One qubit and two modes with transverse and longitudinal coupling

With Pauli matrices X, Y, Z and untruncated oscillators a and b, in units of a's quantum,
H = 0.5Z + a†a + 2b†b + X(a + a†) + Z(b + b†).
Bound the ground energy E from below, by sums of squares and by constraints on the ground state's moments.

Bounds are rounded outwards (lower ones down, upper ones up). Gaps and percentages come from the printed numbers, unless stated otherwise.

H is real and commutes with Z(−1)^(a†a). A Ritz state with up to 12 quanta gives E ≤ −1.4316289, which is S ≈ 0.932 below the uncoupled level at −0.500. Dropping the squares A†A with A = X + a and 2A†A with A = 0.5Z + b leaves −1.5 + 0.5Z, so E ≥ −2.0000, a gap of 0.61 S.

Any other squares A†A may be dropped too, if what remains acts on the qubit alone. Letting A combine a, a†, b, b† and qubit operators of the same symmetry gives −1.7417, closing 45% of that gap. Further terms in A, the best pair first, with the runners-up in brackets:
iYb and iYb†: −1.5248, 84% closed (in their place, the pair with iYa would reach about −1.5248 and that with Xb −1.6483).
Za and Za†: −1.4641, 94% closed (in their place, the pair with Xb would reach about −1.5091 and that with Xa −1.5189).
Xb and Xb†: −1.4570, 96% closed (in their place, the pair with Xa would reach about −1.4641 and that with iYa −1.4641).

Pruned and rounded, such a certificate is H = R + Σ Qᵢⱼvᵢ†vⱼ, with Q positive semidefinite and given by its lower triangle:
v = (X, iY, a, a†, Za, Za†, iYb, iYb†),
Q = [1.195; −0.285, 0.124; 0.804, −0.299, 0.754; 0.186, −0.017, 0.066, 0.052; 0.152, −0.016, 0.035, 0.068, 0.161; −0.13, 0.026, −0.068, −0.035, −0.066, 0.033; −0.758, −0.083, −0.033, −0.205, −0.034, 0.05, 1.932; −0.242, 0.083, −0.205, −0.033, −0.05, 0.034, 0, 0.068].
Expanding reproduces H's terms with oscillators, for example:
Xa: 0.804 + 0.186 − 0.016 + 0.026 = 1
Zb: 0.758 + 0.242 = 1
a†a: 0.754 + 0.052 + 0.161 + 0.033 = 1
b†b: 1.932 + 0.068 = 2
b: −0.083 + 0.083 = 0
iYa: −0.152 − 0.13 + 0.299 − 0.017 = 0
a²: 0.066 − 0.066 = 0
Za²: −0.068 + 0.068 = 0
Za†a: 2·0.035 − 2·0.035 = 0
Xab: −0.05 + 0.05 = 0
What remains is R = −1.472, so E ≥ −1.472. This short version closes 93% of the first gap.

Allowing every A that is linear in the oscillators is the same as minimizing ⟨H⟩ over moments of degree 2 with all ⟨A†A⟩ ≥ 0, and gives −1.4570. An eigenstate also has ⟨[H, O]⟩ = 0, which that optimum violates. For example, with shares from unrounded bounds:
[H, Xa] = −1 − Xa + iYa + 2i(Yab + Yb†a) has the mean 0.092. Imposed alone, it closes 14% of what is left.
[H, Zb] = −1 − 2Zb − 2i(Yab + Ya†b) has the mean 0.053. Imposed alone, it closes 2.2% of what is left.
[H, iYa] = −Z + Xa − iYa − 2(Za² + Za†a − Xab − Xb†a) has the mean 0.064. Imposed alone, it closes under 1% of what is left.
A ground state has ⟨O†[H, O]⟩ ≥ 0 as well, since O cannot lower its energy. The cases that limit the fourth moments are
O = a²: ⟨2Xa†²a + 2a†²a²⟩ ≤ 0.
O = ab: ⟨Za†b†a + Xa†b†b + 3a†b†ab⟩ ≤ 0.
O = b²: ⟨2Zb†²b + 4b†²b²⟩ ≤ 0.

In the table O runs over the products whose commutator fits the degree, and ⟨Oᵢ†[H, Oⱼ]⟩ is a positive matrix.
constraints | moments | lower bound | gap/S | time
degree 2: squares | 17 | −1.4570 | 0.027 | 10 ms
and [H, O] | 17 | −1.4442 | 0.013 | 10 ms
and O†[H, O] | 17 | −1.4442 | 0.013 | 20 ms
degree 4: squares alone | 75 | −1.4570 | 0.027 | 50 ms
and O†[H, O] for O = a², ab, b² | 75 | −1.4328 | 0.0013 | 30 ms
and [H, O] | 75 | −1.43185 | 2.4e-4 | 40 ms
and O†[H, O] | 75 | −1.4316324 | 3.8e-6 | 60 ms
Squares of degree 4 alone gain nothing, as their quartic terms cannot cancel. The solver's residuals are bounded with the ground state's ‖aᵏψ‖ ≤ 1 and ‖bᵏψ‖ ≤ 0.5ᵏ, which follow from taking those powers for O. Maximizing ⟨H⟩ under the last row's constraints gives E ≤ −1.4296 with no trial state.

With ⟨H⟩ held below the Ritz bound, the sixth row encloses these moments of the equal mixture of ground states:
moment | first row's optimum (uncertified) | proved
⟨Z⟩ | −0.593 | [−0.626, −0.622]
⟨Xa⟩ | −0.644 | [−0.586, −0.582]
⟨Zb⟩ | −0.317 | [−0.320, −0.318]
⟨a²⟩ | 0.644 | [0.582, 0.586]
⟨a†a⟩ | 0.511 | [0.430, 0.434]
⟨b†b⟩ | 0.126 | [0.1270, 0.1281]